Positive kernels for the spin-½ chain with Heisenberg couplings (1/3)^(r − 1)

Each site n ∈ ℤ has a spin Sₙ of length ½ (ħ = 1), and

H = Σₙ Σᵣ J(r) Sₙ·Sₙ₊ᵣ,

with J(r) = (1/3)^(r − 1) for every r ≥ 1. Bound the ground-state energy per site, e, with no cut-off on the range.

Bounds are rounded outwards (lower ones down, upper ones up), and each term of a lower bound, such as the self-energy, is rounded down. Gaps and percentages come from the printed numbers.

For a block of ℓ adjacent spins with total spin T, let Q(ℓ) = T² ≥ 0. Summed over positions, it holds each pair at distance r < ℓ with weight 2(ℓ − r), and each Sₙ² with weight ℓ. Since J = 1, 1/3, 1/9, 1/27, 1/81, 1/243, … is convex, the numbers a(ℓ) = [J(ℓ − 1) − 2J(ℓ) + J(ℓ + 1)]/2 are positive: a(4) = 2/81, a(5) = 2/243, a(6) = 2/729, a(7) = 2/2187, …. Per site, the sum of a(ℓ)Q(ℓ) over ℓ ≥ 4 is ½G(0) Sₙ² + Σᵣ G(r) Sₙ·Sₙ₊ᵣ, where G equals J for r ≥ 3 and continues inwards along a straight line, G(2) = 5/27, G(1) = 7/27 and G(0) = 1/3. G is called a positive kernel because this operator is nonnegative. Odd blocks have half-integer spin and Q ≥ 3/4, so it is even at least (3/4)[a(5) + a(7) + …] ≥ 0.0069.

Taking that operator out of H leaves J − G = 20/27 at r = 1 and 4/27 at r = 2, and the self-energy −(1/6) Sₙ² = −1/8. Apart from that constant, this is the sum of the translates of

K = (10/27) (S₁·S₂ + S₂·S₃) + (4/27) S₁·S₃,

and so at least K's lowest level per site. The sectors of K begin at −1/3 for total spin ½ (2 multiplets) and 2/9 for 3/2 (1). So e ≥ −0.3334 − 0.125 + 0.0069 = −0.4515.

A matrix-product state of bond dimension 24, with blocks of over 49 spins bounded piecewise by Cauchy–Schwarz, gives e ≤ −0.3983. It has ⟨Q(4)⟩ = 0.75, ⟨Q(5)⟩ = 0.86, ⟨Q(6)⟩ = 0.82, ⟨Q(7)⟩ = 0.89 and ⟨Q(12)⟩ = 0.94. Its Σ a(ℓ)[⟨Q(ℓ)⟩ − min Q(ℓ)] over 4 ≤ ℓ ≤ 49 is 0.0221, which is 42% of the gap from −0.3983 down to −0.4515.

Using only blocks with ℓ ≥ 6 gives G(0), …, G(4) ≈ 0.0535, 0.0453, 0.0370, 0.0288, 0.02058, so J − G ≈ 0.9547, 0.2963, 0.0823, 0.0165. Sharing each remaining term unevenly among its copies on five spins gives

K = 0.2 S₁·S₂ + 0.27735 S₂·S₃ + 0.27735 S₃·S₄ + 0.2 S₄·S₅ + 0.12 S₁·S₃ + 0.0563 S₂·S₄ + 0.12 S₃·S₅ + 0.04115 S₁·S₄ + 0.04115 S₂·S₅ + 0.0165 S₁·S₅.

The sectors of K begin at −0.4012 for total spin ½, −0.199 for 3/2 and 0.33745 for 5/2. So e ≥ −0.4012 − 0.0201 (self-energy) + 0.0007 (odd blocks) − 0.0001 (rounding of the couplings) = −0.4207.

Below, couplings that fit in a cluster are bounded by minimizing over density matrices with equal left and right marginals. The longer ones are each set to their least value, −0.75 J(r), or absorbed in a kernel that equals J at those distances. It is the straight line, or an optimized one that may hold any squares of weighted sums of 25 adjacent spins and reweight the odd blocks. A gap is the distance to −0.3983 as a fraction of |e| ≈ 0.3983.

spins | ΣJ beyond the cluster | bond by bond | gap | straight line | gap | optimized | gap | its time
3 | 0.17 | −0.542 | 36% | −0.4514 | 13% | −0.45001 | 13% | 0.1 s
4 | 0.056 | −0.514 | 29% | −0.4514 | 13% | −0.45001 | 13% | 0.1 s
5 | 0.019 | −0.431 | 8.2% | −0.4204 | 5.5% | −0.4202 | 5.5% | 0.1 s
6 | 0.0062 | −0.428 | 7.5% | −0.4204 | 5.5% | −0.4202 | 5.5% | 0.2 s
7 | 0.0021 | −0.412 | 3.4% | −0.411 | 3.2% | −0.411 | 3.2% | 0.4 s
8 | 0.00069 | −0.411 | 3.2% | −0.411 | 3.2% | −0.411 | 3.2% | 0.3 s
9 | 0.00023 | −0.4058 | 1.9% | −0.4057 | 1.9% | −0.4057 | 1.9% | 0.7 s
10 | 0.000076 | −0.4058 | 1.9% | −0.4057 | 1.9% | −0.4057 | 1.9% | 4 s

Altogether −0.4057 ≤ e ≤ −0.3983. The lower bound comes from the table's optimized entry for ten spins, by a separate certificate that is not printed. On ten spins the treatment of the far bonds hardly matters. The kernels there, and the uncertified means of Sₙ·Sₙ₊ᵣ, are:

r | J | straight-line G | optimized G | mean with the optimized G | in the trial state
0 | – | 0.000390 | 0.001360 | – | –
1 | 1.0 | 0.000356 | 0.001187 | −0.449 | −0.440
2 | 0.33 | 0.000322 | 0.001080 | 0.169 | 0.157
3 | 0.11 | 0.000288 | 0.000958 | −0.144 | −0.120
4 | 0.037 | 0.000254 | 0.000831 | 0.106 | 0.079
5 | 0.012 | 0.000220 | 0.000703 | −0.114 | −0.069
6 | 0.0041 | 0.000186 | 0.000574 | 0.106 | 0.052
7 | 0.0014 | 0.000152 | 0.000446 | −0.144 | −0.047
8 | 0.00046 | 0.000119 | 0.000321 | 0.169 | 0.039
9 | 0.00015 | 0.000085 | 0.000202 | −0.449 | −0.036